Bosons with three-body repulsion on the star lattice at filling 2

Each site of the infinite star lattice (the 3.12.12 tiling, whose triangles are joined by link bonds) holds any number of bosons, n = b†b. A site has 2 triangle bonds and 1 link bond.
H = −Σ_triangle K_ij − ½ Σ_link K_ij + Σ u_i, with K_ij = b_i†b_j + h.c. and u = 4n(n − 1)(n − 2).
Bound e, the lowest energy per site at mean density ⟨n⟩ = 2.

Bounds and percentage ranges are rounded outwards (lower ends down, upper ends up). Gaps and other percentages come from the printed numbers.

Anderson's bound writes H as a sum of overlapping cluster Hamiltonians h, each at least its lowest level. A chemical potential handles the density: replacing u by v = u − 3n shifts e by −6. Each h conserves N = Σ n, so small N can be diagonalized (levels at or near the minimum are rounded down, to certified floors). For the tail of large N, h is bounded by a sum of one-site floors, since ±K_ij ≤ n_i + n_j.
A triangle bond has h = −K₁₂ + 0.4(v₁ + v₂). On |2, 2⟩, |3, 1⟩, |4, 0⟩ (symmetrized) it is [−4.8, −2√3, 0; −2√3, 4.8, −2; 0, −2, 33.6]. For N = 0…4 the lowest levels are 0, −2.2, −4.4, −5.853, −5.9292. For whole n the floor is 1.6n³ − 4.8n² + n ≥ 8n − 21 on each end, so h ≥ 8N − 42, which is at least −2 from N = 5 on.
A link bond has 1/2 times the h of a triangle bond.
So e ≥ 6 − 5.9292 + 1/2 × (−2.9646) ≥ −1.412.

Trial states bound e from above. The best Gutzwiller product of one-site states that was found has probabilities P(0), P(1), … ≈ <0.001, 0.008, 0.983, 0.009, <0.001, … with |⟨b⟩| = 0.29. From its unrounded amplitudes, on-site energy 0.207 and hopping −0.21 give e ≤ −0.003. Products of clusters of 2 sites, holding 1/3 of the triangle bonds and 1/3 of the link bonds, give −0.184. Those of 3 sites, holding all the triangle bonds, give −0.587.

In the table, a cluster's bonds first have equal weights within a class, each with its share of its ends. Then each u, n and bond gets its own weight. The chemical potential is optimized for every entry. Sectors up to the listed N (lower for a row's smaller clusters) are certified one by one, on symmetric states, which hold the lowest level by Perron–Frobenius. A star is all the bonds at one site. A double star is a bond and every bond that touches it. A star's rim is the bonds among its tips. 'With all neighbours' adds every adjacent site, and all bonds among them. Gaps from the reweighted bounds to −0.587 are relative to T = 1.23, the size of the hopping energy in the cluster product.
clusters | sites | N ≤ | states in the largest sector | e ≥ (equal) | e ≥ (reweighted) | gap | seconds
bonds | 2, 2 | 24 | 13 | −1.412 | −1.412 | 67% | 0.1
triangles + link bonds | 3, 2 | 9 | 12 | −1.032 | −1.031 | 36% | 0.07
stars | 4 | 14 | 372 | −0.843 | −0.740 | 12% | 0.7
stars with their rims | 4 | 18 | 715 | −0.812 | −0.731 | 12% | 1
double stars | 5, 6 | 17 | 4158 | −0.778 | −0.683 | 7.8% | 2
triangles with all neighbours | 6 | 26 | 28826 | −0.733 | −0.678 | 7.4% | 50
bonds with all neighbours | 5, 6 | 17 | 4158 | −0.767 | −0.683 | 7.8% | 2

Once averaged over the lattice's symmetries, a state has the same ⟨n⟩, ⟨u⟩ and ⟨K⟩ throughout each class, and reweighting exploits that. The optimum of the equally weighted triangles with all neighbours has these uncertified averages:
part | averages | its best share of the class's u or K
α: 3 sites of degree 3 | ⟨n⟩ = 2.00, ⟨u⟩ = 0.89 | 0.99
β: 3 sites of degree 1 | ⟨n⟩ = 2.00, ⟨u⟩ = 0.11 | 0.01
3 triangle bonds α–α | ⟨K⟩ = 1.40 | 1.00
3 link bonds α–β | ⟨K⟩ = 0.59 | 1.00
After reweighting, ⟨u⟩ = 0.80 on sites, ⟨K⟩ = 1.29 on triangle bonds and ⟨K⟩ = 0.71 on link bonds. Leaving the weights of n or of u unoptimized gives −0.698 or −0.733. With all weights free, also making equivalent sites agree on every P(n) up to n = 5 adds nothing visible. At the reweighted optimum (−0.678) the 6-site cluster has N = 12, and P(n) ≈ <0.001, 0.033, 0.934, 0.033, <0.001, … on a site of degree 3, against <0.001, 0.026, 0.947, 0.027, <0.001, … in the cluster product. Thus −0.678 ≤ e ≤ −0.587, and the Gutzwiller bound is too high by 47% to 55% of T.

With the hopping scaled by s, using reweighted double stars:
s | e ≥ | Gutzwiller e ≤ | its largest |⟨b⟩|
1/4 | −0.038 | 0.000 | 0
1/2 | −0.156 | 0.000 | 0
3/4 | −0.368 | 0.000 | 0
5/4 | −1.110 | −0.223 | 0.76
3/2 | −1.648 | −0.674 | 0.92
2 | −3.017 | −1.947 | 1.07
As e is concave in s, the true hopping energy at s = 1 is at least (−1.11 + 0.587)/0.25 = −2.092 and at most (−0.587 + 0.368)/0.25 = −0.876.